Bounds on the magnetization curve of the spin-1/2 Heisenberg antiferromagnet on a bond-depleted triangular lattice, J = (2/3, 1, 1)

Spins 1/2 sit on an infinite triangular lattice with 2/9 of its bonds removed. Its 2D cell has nine sites (A1, A2, B, C1 to C6), and C5(1,0) is C5 shifted by (1,0) cells. Each cell's 21 bonds form three symmetry classes:
class 1, J₁ = 2/3: C1–C4, C2–C3, C5–C6 (making dimers)
class 2, J₂ = 1: A1–C1, A1–C2, A1–C3, A1–C4, A1–C5(1,0), A1–C6(1,0), A2–C1(0,−1), A2–C2, A2–C3, A2–C4(0,−1), A2–C5, A2–C6 (making a connected net)
class 3, J₃ = 1: B–C1, B–C2, B–C3(−1,1), B–C4(−1,0), B–C5, B–C6(0,1) (making six-arm stars)
H = Σ J Sᵢ·Sⱼ − h Σ Sᶻᵢ counts each bond once, with ħ = 1. Bound the ground-state energy per site e at every h ≥ 0, and the field h* at which all spins become polarized.

Decimal bounds and ranges are rounded outwards (lower ends down, upper ends up). Gaps and the trial energy's size come from the rounded bounds.

Let c₁, c₂, c₃ be the mean of ⟨S·S⟩ over each class, and m that of ⟨Sᶻ⟩, which by site letter is m = (2/9)m(A) + (1/9)m(B) + (2/3)m(C). Then e = (2/9)c₁ + (4/3)c₂ + (2/3)c₃ − hm. A piece with total spin T has Tᶻ ≤ T, so any rising line under its levels, plotted against T, is an operator inequality in Tᶻ. Averaged over the piece's symmetry copies, it holds for these means in any state. S₁, S₂, … are a piece's spins as listed, and a sum of spins shares its letter with its quantum number.

The bond C1–C4 has levels −3/4, 1/4 at T = 0, 1, so c₁ ≥ max[−3/4, 2m(C) − 3/4].
The bond A1–C1 likewise gives c₂ ≥ max[−3/4, m(A) + m(C) − 3/4].
The bond B–C1 likewise gives c₃ ≥ max[−3/4, m(B) + m(C) − 3/4].
(a) On the triangle {A1, C1, C4}, T = S₁+S₂+S₃ gives S₁·S₂ + S₁·S₃ + S₂·S₃ = (1/2)T(T+1) − 9/8. Its lowest level for each T is −3/4, 3/4 at T = 1/2, 3/2, and Tᶻ averages to m(A) + 2m(C). So
  c₁ + 2c₂ ≥ max[−3/4, (3/2)m(A) + 3m(C) − 3/2].
(b) On the six-arm star {B, C1, C2, C5, C4(−1,0), C6(0,1), C3(−1,1)}, K = S₂+…+S₇ and T = S₁+K give S₁·K = (1/2)T(T+1) − (1/2)K(K+1) − 3/8. Its lowest level for each T is −1, −3/2, −2, 3/2 at T = 1/2, 3/2, 5/2, 7/2, and Tᶻ averages to m(B) + 6m(C). So
  6c₃ ≥ max[−2, (7/2)m(B) + 21m(C) − 43/4].
(c) The six-arm star {A1, C1, C2, C3, C4, C5(1,0), C6(1,0)} has the levels of (b), and Tᶻ averages to m(A) + 6m(C). So
  6c₂ ≥ max[−2, (7/2)m(A) + 21m(C) − 43/4].

Minimizing e under these, with c₁ ≤ 1/4, c₂ ≤ 1/4, c₃ ≤ 1/4, |m(A)| ≤ 1/2, |m(B)| ≤ 1/2 and |m(C)| ≤ 1/2, gives a broken line:
h | optimal c₁, c₂, c₃ | optimal m(A), m(B), m(C) | e ≥
0 to 12/11 | −1/12, −1/3, −1/3 | −1/6, 1/12, 1/3 | −37/54 − (7/36)h
12/11 to 3/2 | 1/12, −1/3, −1/3 | −2/9, 0, 5/12 | −35/54 − (37/162)h
3/2 to 9/2 | 1/4, −1/3, −1/3 | −1/9, 0, 5/12 | −11/18 − (41/162)h
9/2 to 39/8 | 1/4, 0, −1/3 | 1/3, 0, 5/12 | −1/6 − (19/54)h
above 39/8 | 1/4, 1/4, 1/4 | 1/2, 1/2, 1/2 | 5/9 − (1/2)h
As e is concave in h, and its slope is at least −1/2, only the corners need proof, each by a positive combination of the inequalities:
  h = 0: e = (2/9)(c₁ + 2c₂) + (2/3)c₃ + (8/9)c₂ ≥ −1/6 − 2/9 − 8/27 = −37/54
  h = 12/11: e = (2/33)(c₁ − 2m(C)) + (4/33)(c₃ − m(B) − m(C)) + (8/99)(2c₁ + 4c₂ − 3m(A) − 6m(C)) + (6/11)c₃ + (100/99)c₂ ≥ −1/22 − 1/11 − 8/33 − 2/11 − 100/297 = −533/594
  h = 3/2: e = (2/15)(c₃ − m(B) − m(C)) + (1/9)(2c₁ + 4c₂ − 3m(A) − 6m(C)) + (10/21)c₃ + (1/210)(12c₃ − 7m(B) − 42m(C)) + (8/9)c₂ ≥ −1/10 − 1/3 − 10/63 − 43/420 − 8/27 = −107/108
  h = 9/2: e = (4/9)(−c₁) + (2/5)(c₃ − m(B) − m(C)) + (1/3)(2c₁ + 4c₂ − 3m(A) − 6m(C)) + (2/21)c₃ + (1/70)(12c₃ − 7m(B) − 42m(C)) ≥ −1/9 − 3/10 − 1 − 2/63 − 43/140 = −7/4
  h = 39/8: e = (5/18)(−c₁) + (1/3)(c₂ − m(A) − m(C)) + (11/30)(c₃ − m(B) − m(C)) + (1/4)(2c₁ + 4c₂ − 3m(A) − 6m(C)) + (1/40)(12c₃ − 7m(B) − 42m(C)) ≥ −5/72 − 1/4 − 11/40 − 3/4 − 43/80 = −271/144

Trial states give upper bounds. In the cone state the spins have azimuth 0° at A1, 0° at A2, 0° at B, 180° at C1, 180° at C2, 180° at C3, 180° at C4, 180° at C5, 180° at C6 in every cell, and one polar angle θ. So e ≤ −(4/9) sin²θ + (5/9) cos²θ − (1/2)h cos θ, which is least at cos θ = (1/4)h, up to 1.
State 1 has A1, A2 and B down and the rest up: c₁ = 1/4, c₂ = −1/4, c₃ = −1/4 and m = 1/6, so e ≤ −4/9 − (1/6)h.
State 2 has all spins up: c₁ = 1/4, c₂ = 1/4, c₃ = 1/4 and m = 1/2, so e ≤ 5/9 − (1/2)h.

The pieces are added one at a time below. Gaps are relative to 0.444, the size of the trial energy at h = 0. The last column is what the inequalities allow once e is at most the trial energy, before that is rounded.
h | e ≥ from bonds | with (a) | with (b) | with (c) | e ≤ | gap | m over its saturated value
0 | −1.667 | −1.112 | −0.834 | −0.686 | −0.444 (state 1) | 55% | ≤ 0.59
1 | −1.667 | −1.278 | −1.038 | −0.880 | −0.611 (state 1) | 61% | ≤ 0.66
2 | −1.778 | −1.445 | −1.241 | −1.118 | −0.777 (state 1) | 77% | 0.09 to 0.77
3 | −1.945 | −1.612 | −1.445 | −1.371 | −1.006 (cone) | 82% | 0.21 to 0.94
4 | −2.112 | −1.778 | −1.649 | −1.624 | −1.444 (state 2) | 41% | 0.37 to 1.00

Above h = 39/8 the lower bound equals the polarized state's energy, so h* ≤ 39/8. The cone is lower than that state up to h = 4. Small tilts εu, with u = 2, 2, 2, −1, −1, −1, −1, −1, −1 on A1, A2, B, C1, C2, C3, C4, C5, C6, do better. As Σ(uᵢ − uⱼ)² is 0, 108 and 54 by class, they change a cell's energy by ε²/2 times hΣSᵢuᵢ² − ΣJSᵢSⱼ(uᵢ − uⱼ)² = 9h − 81/2, which is negative for h < 9/2. So 4.500 ≤ h* ≤ 4.875.